Density-matrix conditions for an octahedron in the attractive Hubbard model

The six sites have one orbital each, and the 12 bonds are 1–2–3–4–5, 1–4, 1–5, 1–6, 2–5, 2–6, 3–5, 3–6 and 4–6. The Hamiltonian is H = −t Σ hᵢⱼ + U Σ nᵢ↑nᵢ↓, where hᵢⱼ = Σσ (c†ᵢσ cⱼσ + h.c.) hops along a bond. Here t = 1 and U = −2, so energies are in units of t.

We bound E₀, the lowest energy of this finite lattice model with six electrons and any spin, by minimizing ⟨H⟩ under conditions that every two-electron density matrix obeys. The dual solutions are verified in interval arithmetic.

Bounds are rounded outwards (lower ones down, upper ones up, after a tiny safety margin that can shift even round values). Gaps, gains and their percentages come from the printed numbers.

The one-electron levels are −4, 0 (three times) and 2 (twice), so six free electrons leave an open shell, with four in the three orbitals at 0. The best determinant found gives E₀ ≤ −11.7439 and a Lanczos vector of spin 0 over 400 determinants gives E₀ ≤ −12.0274, a correlation energy of 0.2835.

Averaged over spin rotations and the 48 permutations of the sites that preserve H, the one- and two-electron density matrices have 27 distinct entries, which fix ⟨H⟩ and are tied by ⟨Σnᵢ⟩ = 6 and ⟨c†c(Σnᵢ − 6)⟩ = 0. Condition D asks for ⟨A†A⟩ ≥ 0 for every combination A of products cc, which gives blocks of 21 singlet and 15 triplet pairs. Alone, it lets all 15 electron pairs take the ground state of two electrons with the one-body terms divided by 5. That energy is at least −2.4580 for a singlet and −0.8001 for a triplet, so E₀ ≥ 15×(−2.4580) = −36.8700. This puts 3.99 electrons in one orbital.

Q does the same for c†c†, and G for c†c less a constant, with 36 charge and 36 spin operators. T1 and T2 ask for ⟨A†A + AA†⟩ ≥ 0 with A made of ccc or of c†cc, in which three-electron terms cancel; T2 has 216 spin-½ and 90 spin-3/2 operators. Symmetry splits the blocks further.

conditions | largest block | seconds | E₀ ≥ | gap/correlation energy
DQ | 7 | 0.05 | −30.001 | 6340%
DG | 8 | 0.07 | −12.1228 | 34%
DQG | 8 | 0.09 | −12.1201 | 33%
DQG + T1 | 12 | 0.1 | −12.0954 | 24%
DQG + T2 terms within a bond | 14 | 0.1 | −12.1186 | 32%
DQG + T2 terms on any two sites | 20 | 0.1 | −12.1033 | 27%
DQG + T1 + T2 | 38 | 0.2 | −12.0551 | 9.8%

The optima found violate the missing conditions by these lowest eigenvalues, for A with a unit vector of coefficients over distinct products of spin orbitals.

optimum | Q (singlet, triplet) | G (charge, spin) | T1 (spin ½, 3/2) | T2 (spin ½, 3/2)
D | −1.2, −1.2 | −2.5, −8.0 | −1.5, −1.5 | −8.0, −8.0
DQ | imposed | −0.10, −2.0 | −0.50, −0.50 | −2.0, −2.0
DG | −0.010, ≥ 0 | imposed | −0.016, −0.0030 | −0.023, −0.014
DQG | imposed | imposed | −0.011, −0.0034 | −0.020, −0.0097
DQG + T1 | imposed | imposed | imposed | −0.018, −0.0085

A most violated T2 operator at the DQG optimum has 4%, 43% and 53% of its weight on one, two and three sites. Of the 0.0650 that T1 and T2 gain together, T1 alone brings 38% and T2 within bonds 2%. Taking one block out of DQG lowers its unrounded bound by 17.880 for G's spin block, 0.023 for G's charge block, 0.005 for D's triplets, 0.003 for D's singlets and 0.003 for Q's singlets, and by under 0.001 for Q's triplets. Some of the uncertified optimal moments compare with the symmetry-averaged trial state's as follows.

moment | DQ | DQG | all five | trial state
⟨n₁↑n₁↓⟩ | 2.500 | 0.375 | 0.367 | 0.362
⟨h₁₂⟩ | 0.000 | 0.635 | 0.638 | 0.640
⟨S₁·S₂⟩ | 0.000 | −0.034 | −0.036 | −0.037
natural occupation 2 | 1.000 | 1.298 | 1.296 | 1.298
natural occupation 3 | 1.000 | 1.298 | 1.296 | 1.298
natural occupation 4 | 1.000 | 1.298 | 1.296 | 1.298
natural occupation 5 | 1.000 | 0.067 | 0.067 | 0.062

As U varies, the first three rungs give these lower bounds.

U | best determinant | trial spin | E₀ ≤ | DQ | DG | DQG | last gap/correlation energy
−4 | −15.686 | 0 | −16.646 | −60.001 | −16.891 | −16.882 | 25%
1 | −6.686 | 0 | −6.745 | −6.940 | −6.955 | −6.823 | 132%
2 | −5.417 | 0 | −5.653 | −6.202 | −6.105 | −5.894 | 102%
4 | −3.494 | 0 | −3.992 | −5.181 | −4.828 | −4.559 | 114%
8 | −1.930 | 0 | −2.449 | −3.966 | −3.311 | −3.101 | 126%
16 | −0.994 | 0 | −1.407 | −2.755 | −2.004 | −1.867 | 111%